Diamagnetism and the Landau bound combined

A particle in the plane has H = Π² + V, where Π = p − A and ħ = 2m = 1. The field curl A is B = 4r² + 6, and V = r² + 2r. Enclose its lowest energy E₀ over all angular momenta.

Bounds are rounded outwards (lower ones down, upper ones up). Gaps and percentages come from the rounded numbers as printed.

As [Π₁, Π₂] = iB, Π² − B is a square. By the diamagnetic inequality also Π² ≥ div W − W² for any radial field W, with div W = W′ + W/r. Mixing them in shares θ and 1 − θ gives H ≥ U = V + θB + (1 − θ)(div W − W²).

θ = 1 has U = 5r² + 2r + 6, and so E₀ ≥ 6.

θ = 0 with W = r + 1/2 has
  U = r² + 2r + (−r² − r + 7/4 + 1/(2r)) = r + 7/4 + 1/(2r)
  r(U − 25/8) = r² − 11r/8 + 1/2 = (r − 11/16)² + 7/256 ≥ 0
so E₀ ≥ 25/8 > 3.12.

θ = 9/10 with W = 13r/2 + 1/2 has
  U = r² + 2r + (9/10)(4r² + 6) + (1/10)(−169r²/4 − 13r/2 + 51/4 + 1/(2r)) = 3r²/8 + 27r/20 + 267/40 + 1/(20r)
  r(U − 36/5) = 3r³/8 + 27r²/20 − 21r/40 + 1/20 = (r − 1/5)²(3r/8 + 21/20) + (9/20)(r − 2/15)² ≥ 0
so E₀ ≥ 36/5 = 7.2.

Upper bound. Take A azimuthal, of size r³ + 3r. Radial states see the potential r⁶ + 6r⁴ + 10r² + 2r. The state ψ = e^(−a²r²/2) has ⟨rⁿ⁺²⟩/⟨rⁿ⟩ = (n + 2)/(2a²) and ⟨r⟩ = √π/(2a), and kinetic energy a². So ⟨H⟩ = a² + 6/a⁶ + 12/a⁴ + 10/a² + √π/a, which has a minimum near a = 2.07, and a = 2 gives E₀ ≤ 4 + 3/32 + 3/4 + 5/2 + √π/2 = 235/32 + √π/2 < 8.23.

So 7.20 ≤ E₀ ≤ 8.23, a gap of 15% of ⟨Π²⟩ (7.09). Numerically (uncertified) E₀ ≈ 8.191. On the same scale the lower bounds 6.00, 3.12 and 7.20 miss it by 31%, 72% and 14%, and the upper by 0.55%.